The low levels of He₆H₂¹³⁺ as a piece of the triangular lattice

Nuclei 1–8, of charges 2, 2, 2, 1, 1, 2, 2, 2, are fixed in the xy plane at (0,0), (0,2), (1,1), (2,0), (2,2), (3,1), (4,0) and (4,2), with x in units of 0.5 and y in units of 0.5√3. An electron in ℝ³, at distances r₁, …, r₈ from them, has H = −½Δ − 2/r₁ − 2/r₂ − 2/r₃ − 1/r₄ − 1/r₅ − 2/r₆ − 2/r₇ − 2/r₈ in atomic units. Which levels lie below −8.20125, and in what order?

Bounds are rounded outwards (lower ones down, upper ones up). Gaps come from the printed bounds.

The point group D₂h makes the sites within {1,2,7,8}, {3,6} and {4,5} equivalent. Its 8 symmetry sectors are named here by a function that belongs to each, about the centroid, (s) being the invariant one. The second level of (s) is called 2(s). One s orbital on each of the 8 sites spans 3×(s), 2×(x), 2×(y) and (xy), and the 24 p orbitals span 4×(s), 4×(x), 4×(y), 3×(z), 4×(xy), 2×(xz), 2×(yz) and (xyz).

The table gives the distances Rᵢⱼ and, from their unrounded values, the potential of the other charges Zⱼ and ⟨H⟩ (rounded up) in each nucleus's own 1s orbital.
site | to 1 | to 2 | to 3 | to 4 | to 5 | to 6 | to 7 | to 8 | Σ Zⱼ/Rᵢⱼ | 1s energy
1 | 0 | 1.73 | 1 | 1 | 2 | 1.73 | 2 | 2.65 | 7.57 | −9.38
3 | 1 | 1 | 0 | 1 | 1 | 1 | 1.73 | 1.73 | 10.3 | −11.8
4 | 1 | 2 | 1 | 0 | 1.73 | 1 | 1 | 2 | 10.6 | −8.75

By Birman–Schwinger, the levels below −(4.05)²/2 are as many as the eigenvalues above 4.05 of Σ ZᵢPᵢₙ/n, where Zᵢ is site i's charge and Pᵢₙ projects on its shell n of Sturmians (hydrogen orbitals with exponent 4.05) in the inner product of −½Δ + 8.20125. Past shell N, replacing 1/n by 0 can only lower that count, and by 1/(N+1) only raise it. The larger count is finite once 14/(N+1) < 4.05, from N = 3 on. Interval arithmetic gives these numbers of levels in each sector, and of states in all:
N | (s) | (x) | (y) | (z) | (xy) | others | states | time
2 | ≥0 | ≥0 | ≥0 | ≥0 | ≥0 | ≥0 | ≥0 | 6 ms
3 | 1–5 | 0–4 | 0–3 | 0–1 | 0–2 | 0–2 | 1–17 | 20 ms
4 | 1–3 | 1–2 | 0–2 | 0–1 | 0–1 | 0 | 2–9 | 30 ms
6 | 1–2 | 1 | 1 | 1 | 0–1 | 0 | 4–6 | 60 ms
8 | 2 | 1 | 1 | 1 | 1 | 0 | 6 | 0.2 s
So exactly 6 states, not counting spin, lie below −8.20125.

Moving the exponent from 4.05 until a count changes encloses each level E.
level | N=4 (70 ms) | N=8 (0.2 s) | N=13 (2.6 s) | functions | last gap/(−E)
1(s) | [−13.3, −11.1] | [−12.804, −12.709] | [−12.779, −12.757] | 959 | 0.2%
2(s) | [−10.4, −5.9] | [−8.88, −8.57] | [−8.794, −8.739] | 959 | 0.6%
1(x) | [−11.9, −8.4] | [−11.05, −10.88] | [−11.006, −10.968] | 910 | 0.3%
1(y) | [−11.2, −7.9] | [−10.29, −10.15] | [−10.249, −10.223] | 910 | 0.3%
1(z) | [−8.69, −6.92] | [−8.425, −8.396] | [−8.4211, −8.4191] | 770 | 0.02%
1(xy) | [−10.7, −6.1] | [−9.17, −8.85] | [−9.084, −9.021] | 861 | 0.7%
Of 14 pairs of levels in different sectors, these columns order 2, 13 and 14. N = 13 proves 1(s) < 1(x) < 1(y) < 1(xy) < 2(s) < 1(z).

The first excitation, to 1(x), costs between 1.75 and 1.82.

With all lengths times 0.5, N = 13 gives 1(s) in [−21.854, −21.841], 1(x) in [−16.625, −16.604], 1(y) in [−15.823, −15.807], 1(xy) in [−11.915, −11.879], 2(s) in [−11.678, −11.659] and 1(z) in [−12.7401, −12.7388]. So on the way 1(xy) crosses 1(z) and 2(s) crosses 1(z).